Two equal rooms joined by three doors

The hard box 0 < x < 10, 0 < y < 7 has a thin hard wall at x = 5, open for 0 < y < 1, 2 < y < 4 and 5 < y < 6. Bound the lowest levels of the continuum −∇².

Bounds, including those on the lowest level's shift, are rounded outwards (lower ones down, upper ones up). Gaps and the shift come from the printed numbers.

Without the wall, the first levels are 149π²/4900 = 0.3001 and 74π²/1225 = 0.596205. With the doors shut, the first is 74π²/1225 = 0.596205. At energy E, the mode sin qy with q = mπ/7 has κ = √(q² − E), and with unit value at the wall and zero at both ends, its slope drops there by D = 2κ coth 5κ.

Weinstein's method lowers the levels by relaxing ψ = 0 on the wall to the single condition ∫gψ dy = 0. Take g = 4 on (1, 1.25), 4 on (1.25, 1.75), 11 on (1.75, 2), 12 on (4, 4.25), 5 on (4.25, 4.75), 7 on (4.75, 5), 4 on (6, 6.25) and 1 on (6.25, 7), so that G = ∫g sin qy dy = [4 cos(q) + 7 cos(7q/4) − 11 cos(2q) + 12 cos(4q) − 7 cos(17q/4) + 2 cos(19q/4) − 7 cos(5q) + 4 cos(6q) − 3 cos(25q/4) − cos(7q)]/q. At E = 0.51:

m | κ | D | G | G²/D ≤
1 | 0.555499i | −2.9153 | 10.8402 | −40.30
2 | 0.5438 | 1.097 | −0.623 | 0.36
3 | 1.141396 | 2.2828 | 3.5595 | 5.56
4 | 1.647 | 3.294 | 5.8194 | 10.29
5 | 2.1273 | 4.255 | −3.526 | 2.93
6 | 2.5964 | 5.193 | −8.128 | 12.73
7 | 3.0593 | 6.119 | 1.739 | 0.50
8 | 3.5187 | 7.037 | −1.820 | 0.48
9 | 3.9756 | 7.951 | −1.060 | 0.15
10 | 4.431 | 8.862 | 3.444 | 1.34

The later terms add at most 5.35, for a total of at most −0.61. A negative total means that the constraint removes the one level below E, so λ₁ ≥ 0.51. From above, let ψ solve −∇²ψ = Eψ in each room. Across the doors it is piecewise linear, with 0 at the ends and 1 at 0.5, 5 at 2.5, 6 at 3, 6 at 3.5 and 2 at 5.5. Its transform is F = [4 sin(q/2) − 2 sin(q) − 10 sin(2q) + 8 sin(5q/2) + 2 sin(3q) + 12 sin(7q/2) − 12 sin(4q) − 4 sin(5q) + 8 sin(11q/2) − 4 sin(6q)]/q². At E = 0.529:

m | κ | D | F | F²D ≤
1 | 0.57235i | −3.983 | 8.8746 | −313.6
2 | 0.5260 | 1.063 | 2.457 | 6.5
3 | 1.133 | 2.266 | −4.515 | 46.2
4 | 1.6413 | 3.283 | −4.510 | 66.8
5 | 2.123 | 4.246 | 2.672 | 30.4
6 | 2.5927 | 5.185 | 4.528 | 106.4
7 | 3.056 | 6.112 | −0.811 | 4.1
8 | 3.516 | 7.032 | −0.433 | 1.4
9 | 3.973 | 7.946 | 0.258 | 0.6
10 | 4.4287 | 8.857 | −0.087 | 0.1

The later terms add at most 45.7, for a total of at most −5.4. This has the sign of ∫|∇ψ|² − Eψ², so λ₁ ≤ 0.529. With several functions of each kind the sums become matrices, whose negative eigenvalues count the levels. The first row below starts afresh, with a constant g on each piece of wall and a single hat function in each door, and later rows subdivide these, most finely near the wall's tips. Levels that the first row already fixes to within 0.05% are left out.

functions g, ψ | λ₁ | λ₃ | λ₅ | λ₁'s gap/shift | time
3, 3 | 0.500 to 0.539 | 1.132 to 1.173 | 1.40 to 1.53 | 49% | 0.1 s
11, 10 | 0.511 to 0.522 | 1.150 to 1.160 | 1.440 to 1.472 | 14% | 0.2 s
22, 21 | 0.5149 to 0.5177 | 1.153 to 1.156 | 1.451 to 1.460 | 3.5% | 0.3 s
49, 48 | 0.51614 to 0.51637 | 1.154 to 1.155 | 1.454 to 1.456 | 0.29% | 0.7 s

The shift of λ₁ from the shut room is 0.07983 to 0.08007, and the table divides by the first. This shift is also the splitting from the lowest odd state, since that ignores the doors.